Free energy of the spin-½ Heisenberg antiferromagnet in a field on the prismatic pentagonal lattice at T = 5

The infinite prismatic pentagonal lattice has sites A, B and C in each cell (x,y). The bonds are A–B, A–B(−1,0), A–C(0,−1), B–C, C–C(1,0) and their translates, where a bare letter means cell 0. Each site has Pauli matrices σ = (X, Y, Z), and H is the sum of σᵢ·σⱼ over bonds and −Zᵢ over sites. Bound f = −T ln tr e^(−H/T) per site.

Bounds are rounded outwards (lower ones down, upper ones up). Gaps and their scale Δ come from the printed numbers, and Δ is rounded up.

Cover the lattice with copies of a tile of N sites. The product of their Gibbs states gives Nf ≤ −T ln tr e^(−H_tile/T) + ⟨cut bonds⟩ (Gibbs–Bogoliubov). For a lower bound, put bonds related by H's symmetries in one class, and divide each coupling in the tile by the share of its class that the tiles keep. H is then the mean of that tiling's symmetric images, and as f is concave in H, Nf is at least the scaled tile's free energy.

The tile 1 = A, 2 = B, 3 = C has these levels, with Sᶻ = ΣZᵢ/2.
total spin 1/2: −4, 0
total spin 3/2: 2
These are without the field, which adds −2 Sᶻ.
The trace is e^(1) + e^(3/5) + 2e^(1/5) + 2e^(−1/5) + e^(−3/5) + e^(−1) ≈ 9.5374, and the cut bonds add 0.0700, so f ≤ −3.7353. It lacks a class of bond, and so gives no lower bound.

The tile 1 = A(−1,0), 2 = B(−1,0), 3 = C(−1,0), 4 = A, 5 = B, 6 = C, repeated by (2,0) and (0,1), has these levels.
total spin 0: −10, −2 − 2√5, −4, 0, −2 + 2√5
total spin 1: −8.536, −7.058, −4, −3.336, −1.665, −0.831, 2, 2.704, 2.723
total spin 2: 1 − √13, 1 − √5, 2, 1 + √5, 1 + √13
total spin 3: 6
These are without the field, which adds −2 Sᶻ.
With them unrounded, the trace is e^(2.11) + e^(2) + e^(1.81) + e^(1.71) + e^(1.41) + … ≈ 101.87, and the cut bonds add 0.0758, so f ≤ −3.8404. Scaling 1–2, 2–4, 4–5 by 4/3 and 2–3, 3–6, 5–6 by 2 makes the trace e^(3.37) + e^(3.22) + e^(2.97) + e^(2.76) + e^(2.57) + … ≈ 203.48, so f ≥ −4.4297.

These are the bounds from the most compact tiles found, with times that leave out that search.
N | bonds kept | f ≥ | f ≤ | time
3 | 2 of 5 | – | −3.7353 | 0.02 s
6 | 6 of 10 | −4.4297 | −3.8404 | 0.03 s
9 | 10 of 15 | −4.3038 | −3.8745 | 0.1 s
12 | 14 of 20 | −4.2726 | −3.8912 | 5 s

Now order the sites by y, then x, then letter. Give each a shield, a few earlier sites, and let h be its bonds to earlier sites plus its field. By strong subadditivity, f is at least the mean over sites of ⟨h⟩ − T[S(site and shield) − S(shield)]. Each term alone is at least −T ln λmax(R), where R is e^(−h/T) traced over the site.
A has the earlier neighbours B(−1,0), C(0,−1), and R has eigenvalues 2.040, 2.241, 2.420, 2.604. Its shield then grows by C(−1,0), C(1,−1), C(2,−1).
B has the earlier neighbour A, and R has eigenvalues 2.093, 2.268. Its shield then grows by C(−1,0), C(1,−1), C(2,−1), C(3,−1).
C has the earlier neighbours B, C(−1,0), and R has eigenvalues 2.040, 2.241, 2.420, 2.604. Its shield then grows by C(2,−1), C(1,−1), C(3,−1).
So −(5/3) ln(2.604 × 2.268 × 2.604) gives f ≥ −4.56. The Markov entropy decomposition instead minimizes that mean over density matrices that agree wherever their images under H's symmetries overlap, with shields grown to k sites. Its gap to the best tiling's f ≤ −3.8912 is given relative to Δ = 0.594, the most that the best lower bound lets f lie below −T ln 2.
k | unknown averages | f ≥ | gap/Δ | time
1 | 20 | −4.1977 | 52% | 0.2 s
2 | 24 | −4.0879 | 33% | 0.1 s
3 | 81 | −4.0626 | 29% | 0.2 s
4 | 297 | −4.0590 | 28% | 0.6 s
5 | 1268 | −4.0590 | 28% | 6 s

These are some uncertified averages in the density matrices that attain those bounds.
average | k = 1 | k = 2 | k = 5
⟨XX⟩ on A, B | −0.268 | −0.233 | −0.220
⟨ZZ⟩ on A, B | −0.252 | −0.218 | −0.206
⟨XX⟩ on A, C(0,−1) | −0.280 | −0.236 | −0.214
⟨ZZ⟩ on A, C(0,−1) | −0.267 | −0.224 | −0.202
⟨XX⟩ on C, C(1,0) | −0.283 | −0.207 | −0.215
⟨ZZ⟩ on C, C(1,0) | −0.272 | −0.198 | −0.205
⟨Z⟩ on A | 0.102 | 0.106 | 0.107
⟨Z⟩ on C | 0.081 | 0.086 | 0.087
⟨ZZ⟩ on B(−1,0), C(0,−1) | 0.330 | 0.224 | 0.039

With translations as the only lattice symmetry, k = 3 gives −4.0692. For comparison, the high-temperature series −T ln 2 − 3T⁻¹ + (13/6)T⁻³ is no bound. It is set beside the bounds on f here.
T | k = 3 ≥ | tiles ≤ | series
20 | −14.014 | −13.974 | −14.013
10 | −7.232 | −7.151 | −7.229
5 | −4.063 | −3.891 | −4.048
5/2 | −2.860 | −2.493 | −2.794
5/4 | −2.665 | −2.011 | −2.157